The magnetization curve of the spin-½ XXZ branched chain

Each cell n ∈ ℤ has spins aₙ, bₙ and cₙ of length ½ (ħ = 1), and

H = H₀ − h Sᶻ_total, with H₀ = Σₙ [aˣₙcˣₙ + aʸₙcʸₙ + cˣₙaˣₙ₊₁ + cʸₙaʸₙ₊₁ + 0.5 (aᶻₙcᶻₙ + cᶻₙaᶻₙ₊₁) + 1.5 (aˣₙbˣₙ + aʸₙbʸₙ) + 0.75 aᶻₙbᶻₙ].

Bound M, the ground state's Sᶻ per cell, for h ≥ 0.

Bounds on energies, M and h are rounded outwards (lower ones down, upper ones up). Widths come from the printed bounds.

Let e(h) be the ground-state energy per cell. At h = 1.2, the translates of

K = aˣ₂cˣ₂ + aʸ₂cʸ₂ + 0.2 (cˣ₁aˣ₂ + cʸ₁aʸ₂) + 0.8 (cˣ₂aˣ₃ + cʸ₂aʸ₃) + 0.5 aᶻ₂cᶻ₂ + 0.4 cᶻ₁aᶻ₂ + 0.1 cᶻ₂aᶻ₃ + 1.5 (aˣ₂bˣ₂ + aʸ₂bʸ₂) + 0.75 aᶻ₂bᶻ₂ − aᶻ₂ − 0.2 aᶻ₃ − 1.2 bᶻ₂ − 0.1 cᶻ₁ − 1.1 cᶻ₂

add up to H. The lowest sectors of K begin at −1.640 for total Sᶻ = −½ (10 states), −1.823 for ½ (10), −1.8695 for 3/2 (5) and −1.3625 for 5/2 (1). So e(1.2) ≥ −1.870.

Below, L ≤ e comes in the same way from clusters of up to ten spins, with the best added operator that cancels between translates. These are separate certificates, which are not printed, and L(1.2) = −1.8089 improves on the bound from K. A matrix-product state with ⟨H₀⟩ ≤ ε and magnetization m (both rounded safely) gives e ≤ U = ε − hm, rounded up. Reversing all spins shows that M ≥ 0 for h > 0. A ground state at h is a trial state at h′, so (h′ − h)M ≤ U(h) − L(h′), and the best h′ on each side gives the last column. A cluster certificate proves M = 1.5 for h > 1.934.

h | ε | m | U | L | proved M
0 | −1.2661 | 0 | −1.2661 | −1.2751 | within ±0.22
0.2 | −1.20781 | 0.5 | −1.30781 | −1.30874 | 0.16 to 0.51
0.4 | −1.20781 | 0.5 | −1.40781 | −1.40872 | 0.4953 to 0.5014
0.6 | −1.20781 | 0.5 | −1.50781 | −1.50873 | 0.4976 to 0.5019
0.8 | −1.20781 | 0.5 | −1.60781 | −1.60877 | 0.4984 to 0.5028
1 | −1.20781 | 0.5 | −1.7078 | −1.70881 | 0.4988 to 0.5055
1.2 | −1.2078 | 0.5 | −1.8078 | −1.8089 | 0.49 to 0.62
1.4 | −0.9115 | 0.7212 | −1.9211 | −1.9309 | 0.56 to 0.90
1.6 | −0.599 | 0.9302 | −2.0873 | −2.1 | 0.78 to 1.07
1.8 | −0.2288 | 1.1472 | −2.2937 | −2.3009 | 0.96 to 1.35
2 | 0.4375 | 1.5 | −2.5625 | −2.5625 | 1.5

The trial energy −1.20781 − 0.5h exceeds L(0.2) by at most 0.00093 and L(1.2) by at most 0.00109, so 0.5 − 0.00093/(h − 0.2) ≤ M ≤ 0.5 + 0.00109/(1.2 − h) in between. For 0.45 ≤ h ≤ 0.95, this keeps M within 0.4962 to 0.5044, where 1/2 is 1/3 of saturation. The trial state at h = 0.2 has, averaged over n, ⟨aᶻₙ⟩ = −0.119, ⟨bᶻₙ⟩ = 0.253, ⟨cᶻₙ⟩ = 0.366, ⟨aˣₙcˣₙ + aʸₙcʸₙ⟩ = −0.201, ⟨cˣₙaˣₙ₊₁ + cʸₙaʸₙ₊₁⟩ = −0.201, ⟨aᶻₙcᶻₙ⟩ = −0.089, ⟨cᶻₙaᶻₙ₊₁⟩ = −0.089, ⟨aˣₙbˣₙ + aʸₙbʸₙ⟩ = −0.387 and ⟨aᶻₙbᶻₙ⟩ = −0.181.

At h = 0.8, the rows 0.2 and 1.2 give (−1.30874 + 1.60781)/0.6 ≤ M ≤ (−1.60781 + 1.8089)/0.4. That interval depends on the cluster (a run of sites in the order a₁, b₁, c₁, a₂, …) as follows. The row c₁…a₃ beats the −1.870 of K on the same cluster, because K has only simple weights and no other added operator.

best of up to three clusters of each length, by the sum of both L | L(0.2) | L(1.2) | M(0.8) | width, as a part of saturation | time
c₁…c₂ | −1.344 | −1.961 | 0.43 to 0.89 | 31% | 0.05 s
c₁…a₃ | −1.342 | −1.837 | 0.44 to 0.58 | 9.3% | 0.1 s
a₁…c₂ | −1.328 | −1.828 | 0.466 to 0.551 | 5.7% | 0.2 s
a₁…a₃ | −1.321 | −1.8144 | 0.478 to 0.517 | 2.6% | 0.3 s
c₁…a₄ | −1.3119 | −1.8115 | 0.493 to 0.510 | 1.1% | 0.4 s
a₁…c₃ | −1.311 | −1.811 | 0.494 to 0.508 | 0.93% | 1 s
first table (up to 10 spins) | −1.30874 | −1.8089 | 0.4984 to 0.5028 | 0.29% | 13 s

The rounded table can't prove an exactly flat plateau, but it limits how wide one can be. A state of magnetization M has ⟨H₀⟩ ≥ L + hM for every row of the first table. To be a ground state it must lie at or below every trial energy, which is possible only between the fields listed here for chosen values of M.

M | ⟨H₀⟩ ≥ | lowest h | highest h
0 | −1.2751 | 0 | (−1.20781 + 1.2751)/0.5 ≤ 0.14
1/2 | −1.20872 | (−1.20872 + 1.2661)/0.5 ≥ 0.11 | (−0.9115 + 1.20872)/(0.7212 − 0.5) ≤ 1.35
1 | −0.5 | (−0.5 + 0.9115)/(1 − 0.7212) ≥ 1.47 | (−0.2288 + 0.5)/(1.1472 − 1) ≤ 1.85